Cutting the anion of 2-pyridone into fragments: lower bounds in the Hubbard model

The neutral parent is C₅H₅NO, with the SMILES O=C1C=CC=CN1. Its seven heavy atoms, numbered in that order, have one π orbital each, and the seven bonds are 1–2–…–7 and 2–7. The Hamiltonian is H = −t Σ hᵢⱼ + Σ εᵢnᵢ + U Σ nᵢ↑nᵢ↓, where hᵢⱼ = Σσ (c†ᵢσ cⱼσ + h.c.) hops along a bond. Here t = 1 and U = 12, so energies are in units of t. The site energy εᵢ is −1 on oxygen 1, −7.5 on nitrogen 7, and 0 elsewhere.

We bound E₀, the lowest energy of this finite lattice model with nine π electrons, using interacting pieces of at most six atoms.

Bounds are rounded outwards (lower ones down, upper ones up). Gaps and percentages come from the printed numbers.

From above, the best determinant found gives 5.489 and a Lanczos vector of spin 1/2 over 735 determinants gives E₀ ≤ 4.910, with a hopping energy of −3.82. For a lower bound, put xᵢ = nᵢ − 1 and qᵢ = xᵢ²/2. Since Σxᵢ = 2, the on-site terms equal 12Σqᵢ − x₁ − 7.5x₇ + 3.5, and any multiple μ(Σxᵢ − 2) can be subtracted. If H is cut into pieces, E₀ is at least the sum of their lowest eigenvalues, each taken over all electron numbers N and spins S (Anderson's bound).

Start with the hexagons with linking pieces. A linking piece is a bond that those rings miss, with its neighbours if that makes at most six. Each term is shared equally among those of the two pieces that contain it. Here μ = 4.8, which leaves a constant of 13.1.

piece | how many | N, S | energy ≥
−h₁₂ − 0.5(h₂₃ + h₂₇) + 12q₁ + 6(q₂ + q₃ + q₇) − 5.8x₁ − 2.4(x₂ + x₃) − 6.15x₇ | 1 | 6, 0 | −4.067
−0.5(h₂₃ + h₂₇) − (h₃₄ + h₄₅ + h₅₆ + h₆₇) + 6(q₂ + q₃ + q₇) + 12(q₄ + q₅ + q₆) − 2.4(x₂ + x₃) − 4.8(x₄ + x₅ + x₆) − 6.15x₇ | 1 | 8, 0 | −4.584

So E₀ ≥ 13.1 − 4.067 − 4.584 = 4.449. The pieces' ground states disagree: ⟨h₂₃⟩ is 0.73 in {2, 3, 4, 5, 6, 7} but 0.87 in {1, 2, 3, 7} (the trial state has 0.77), and ⟨q₂⟩ is 0.071 in {2, 3, 4, 5, 6, 7} but 0.187 in {1, 2, 3, 7} (the trial state has 0.124). Moving a little of a term to the piece where it contributes the higher energy raises the sum.

The next table tunes the shares, then adds a free-electron piece that spans the whole graph (its minimum is −Σ|one-electron levels|), and then lets overlapping pieces trade terms Sᵢ·Sⱼ, xᵢxⱼ and longer hops that cancel in the sum. Each entry has its own tuned μ. A piece that lies inside a larger one is dropped.

pieces | how many | atoms in each | equal | tuned | free piece | trades | gap/hopping energy | seconds
bonds | 7 | 2 | 3.168 | 3.601 | 3.658 | 3.658 | 33% | 1.6
stars (an atom and its neighbours) | 6 | 3–4 | 3.946 | 4.496 | 4.496 | 4.513 | 10% | 2.6
connected triples | 8 | 3 | 3.804 | 4.469 | 4.469 | 4.480 | 11% | 3.4
hexagons with linking pieces | 2 | 4–6 | 4.585 | 4.825 | 4.825 | 4.827 | 2.2% | 8.0
connected sets of four | 9 | 4 | 4.094 | 4.685 | 4.685 | 4.734 | 4.6% | 7.7
bonds with all their neighbours | 6 | 4–5 | 4.240 | 4.728 | 4.728 | 4.765 | 3.8% | 6.7

For the hexagons with linking pieces, the three steps remove 74%, 0% and 1% of the equal shares' gap.

Here is a whole certificate on the hexagons with linking pieces, with the shares from the column “tuned” rounded. Here μ = 4.47, which leaves a constant of 12.44. A piece's slack is its mean in the trial state less its bound.

piece | copies | N, S | energy ≥ | slack
−h₁₂ − 0.42h₂₃ − 0.1h₂₇ + 12q₁ + 8.96q₂ + 2.07q₃ + 7.11q₇ − 5.47x₁ − 3.27x₂ − 0.58x₃ − 3.65x₇ | 1 | 5, 1/2 | −0.567 | 0.040
−0.58h₂₃ − 0.9h₂₇ − (h₃₄ + h₄₅ + h₅₆ + h₆₇) + 3.04q₂ + 9.93q₃ + 12(q₄ + q₅ + q₆) + 4.89q₇ − 1.2x₂ − 3.89x₃ − 4.47(x₄ + x₅ + x₆) − 8.32x₇ | 1 | 8, 0 | −7.053 | 0.050

So E₀ ≥ 12.44 − 0.567 − 7.053 = 4.820. The slacks add up to 0.090, which is this certificate's gap, and 56% of that lies in the piece on {2, 3, 4, 5, 6, 7}. The best entry in the table of all the cuts gives 4.827 ≤ E₀ ≤ 4.910.